Ground-state bootstrap of an anharmonic well in a magnetic field

A spinless particle of unit mass and charge moves in ℝ², with ħ = 1, in a uniform field B = 0.5 across the plane. H = ½(p − A)² + V, with A = ½B(−y, x) and
  V = 2(x² + y²) − 0.1(x² + y²)² + 0.25x²y² + 0.25(x² + y²)³ + x².
Bound the ground energy E₀ on both sides.

Bounds, including those on V and trial energies, are rounded outwards (lower ones down, upper ones up). Widths and growth factors come from the printed numbers.

Expanded,
  H = 0.5p_x² + 0.5p_y² − 0.25xp_y + 0.25yp_x + 0.25x⁶ + 0.75x⁴y² + 0.75x²y⁴ + 0.25y⁶ − 0.1x⁴ + 0.05x²y² − 0.1y⁴ + 3.03125x² + 2.03125y².
Means are averaged over the symmetries (x, y) → (−x, −y); y → −y with complex conjugation. The equations of motion are
  i[H, x] = p_x + 0.25y
  i[H, y] = p_y − 0.25x
  i[H, p_x] = 0.25p_y − 1.5x⁵ − 3x³y² − 1.5xy⁴ + 0.4x³ − 0.1xy² − 6.0625x
  i[H, p_y] = −0.25p_x − 1.5x⁴y − 3x²y³ − 1.5y⁵ − 0.1x²y + 0.4y³ − 4.0625y
and stationarity gives
  O = xy: ⟨xp_y⟩ + ⟨yp_x⟩ − 0.25⟨x²⟩ + 0.25⟨y²⟩ = 0
  O = xp_x: (80⟨p_x²⟩ + 20⟨xp_y⟩ + 20⟨yp_x⟩ − 120⟨x⁶⟩ − 240⟨x⁴y²⟩ − 120⟨x²y⁴⟩ + 32⟨x⁴⟩ − 8⟨x²y²⟩ − 485⟨x²⟩)/80 = 0
  O = yp_y: (80⟨p_y²⟩ − 20⟨xp_y⟩ − 20⟨yp_x⟩ − 120⟨x⁴y²⟩ − 240⟨x²y⁴⟩ − 120⟨y⁶⟩ − 8⟨x²y²⟩ + 32⟨y⁴⟩ − 325⟨y²⟩)/80 = 0
No operator lowers the ground energy, so ⟨O†[H, O]⟩ ≥ 0:
  O = x − iy: −⟨xp_y⟩ + ⟨yp_x⟩ + 0.25⟨x²⟩ + 0.25⟨y²⟩ + 1 ≥ 0
  O = p_x + ip_y: (−20⟨p_x²⟩ − 20⟨p_y²⟩ + 120⟨x⁵p_y⟩ − 120⟨x⁴yp_x⟩ + 240⟨x³y²p_y⟩ − 240⟨x²y³p_x⟩ + 120⟨xy⁴p_y⟩ − 120⟨y⁵p_x⟩ − 32⟨x³p_y⟩ − 8⟨x²yp_x⟩ + 8⟨xy²p_y⟩ + 32⟨y³p_x⟩ + 485⟨xp_y⟩ − 325⟨yp_x⟩ + 360⟨x⁴⟩ + 720⟨x²y²⟩ + 360⟨y⁴⟩ − 44⟨x²⟩ − 44⟨y²⟩ + 405)/80 ≥ 0
  O = p_x − ip_y: (20⟨p_x²⟩ + 20⟨p_y²⟩ − 120⟨x⁵p_y⟩ + 120⟨x⁴yp_x⟩ − 240⟨x³y²p_y⟩ + 240⟨x²y³p_x⟩ − 120⟨xy⁴p_y⟩ + 120⟨y⁵p_x⟩ + 32⟨x³p_y⟩ + 8⟨x²yp_x⟩ − 8⟨xy²p_y⟩ − 32⟨y³p_x⟩ − 485⟨xp_y⟩ + 325⟨yp_x⟩ + 360⟨x⁴⟩ + 720⟨x²y²⟩ + 360⟨y⁴⟩ − 44⟨x²⟩ − 44⟨y²⟩ + 405)/80 ≥ 0
  O = p_x − ix: (−160⟨p_x²⟩ + 40⟨xp_y⟩ − 40⟨yp_x⟩ − 240⟨x⁶⟩ − 480⟨x⁴y²⟩ − 240⟨x²y⁴⟩ + 664⟨x⁴⟩ + 704⟨x²y²⟩ + 120⟨y⁴⟩ − 1066⟨x²⟩ + 8⟨y²⟩ + 565)/160 ≥ 0
  O = p_y − iy: (−160⟨p_y²⟩ + 40⟨xp_y⟩ − 40⟨yp_x⟩ − 240⟨x⁴y²⟩ − 480⟨x²y⁴⟩ − 240⟨y⁶⟩ + 120⟨x⁴⟩ + 704⟨x²y²⟩ + 664⟨y⁴⟩ + 8⟨x²⟩ − 746⟨y²⟩ + 405)/160 ≥ 0
Products of x and p are Weyl-ordered.

The lowest Landau level and V ≥ −0.001, which a sum of squares proves, give E₀ ≥ 0.249. With mixed moments, H equals 2.29 + v†Gv, where the positive pivots of G's Gaussian elimination show that it is a sum of squares:
  v = (p_y, ip_x, iy³, ix²y, x³, iy, x), G = [0.5, −0.0519, −0.0861, −0.1904, 0, −1.016, −0.125; −0.0519, 0.5, 0, 0, 0.0365, 0.125, 1.274; −0.0861, 0, 0.25, 0.375, −0.00066, −0.05, −0.0013; −0.1904, 0, 0.375, 0.75, −0.0015, 0.025, −0.0028; 0, 0.0365, −0.00066, −0.0015, 0.25, 0.0014, −0.05; −1.016, 0.125, −0.05, 0.025, 0.0014, 2.28955, 0.3037; −0.125, 1.274, −0.0013, −0.0028, −0.05, 0.3037, 3.33115], pivots ≈ 0.50, 0.49, 0.24, 0.18, 0.25, 0.0030, 0.0021
So E₀ ≥ 2.29.

By themselves, squares O†O with O above weight 3 add nothing, since their leading terms can't cancel. They count in the rows that impose both ⟨O†O⟩ ≥ 0 and ⟨O†[H, O]⟩ ≥ 0. The weights are 1 for x and y and 3 for each momentum. The table has the least and greatest ⟨H⟩ that the constraints allow, for all O up to a weight, from exactly checked semidefinite duals. The width between them is relative to E₀ − min V ≈ 2.32.

constraints | free moments | lower | upper | width | seconds
squares only | 17 | 2.294 | none | — | 0.02
both, weight 3 | 17 | 2.294 | 2.414 | 0.052 | 0.06
both, weight 4 | 30 | 2.3189 | 2.3302 | 0.0049 | 0.1
both, weight 5 | 46 | 2.323268 | 2.32364 | 1.6×10⁻⁴ | 0.3
both, weight 6 | 63 | 2.3233052 | 2.3233101 | 2.1×10⁻⁶ | 1
both, weight 7 | 87 | 2.32330724 | 2.32330725 | 4.3×10⁻⁹ | 3

A trial state with 46 oscillator states a mode gives E₀ ≤ 2.32330725. With constraints left out at weight 4, each bound's distance from the opposite end of the best interval, [2.32330724, 2.32330725], grows by the factor in brackets:

restriction | lower | upper
momenta appear in no product | 2.294 (×6.6) | 2.411 (×13)
no O above weight 3 mixes variables | 2.295 (×6.4) | 2.393 (×10)
⟨O†[H, O]⟩ ≥ 0 only to weight 3, stationarity kept | 2.294 (×6.6) | 2.3318 (×1.2)
⟨O†O⟩ only to weight 3 | 2.294 (×6.6) | 2.414 (×13)

With ⟨H⟩ at most the trial state's energy, the constraints bound other means, beside uncertified values.

mean of | certified at weight 4 | an optimum with squares only
L = xp_y − yp_x | [−0.0013, 0.0028] | 0.00069
x² + y² | [0.4041, 0.4080] | 0.42
x² − y² | [−0.0331, −0.0295] | −0.034
(x² + y²)² | [0.318, 0.332] | 0.35

The trial states (x + iy)ᵐ exp(−(x² + y²)/4v) have energies
  m = 0: 0.25/v + 5.0625v − 0.55v² + 12v³ ≤ 2.337 at v = 0.2
  m = 1: 0.5/v − 0.25 + 10.125v − 1.65v² + 48v³ ≤ 4.575 at v = 0.19
At B = 0, weight 4 and a trial state put the ground energy in [2.3061, 2.3107], so the diamagnetic shift is in [0.01260, 0.01721]. In other fields, at weight 4:

B | E₀ | ⟨xp_y − yp_x⟩
0.25 | [2.309, 2.321] | [−0.0020, 0.0031]
0.75 | [2.334, 2.346] | [−0.0010, 0.0041]
1 | [2.356, 2.368] | [−0.0006, 0.0047]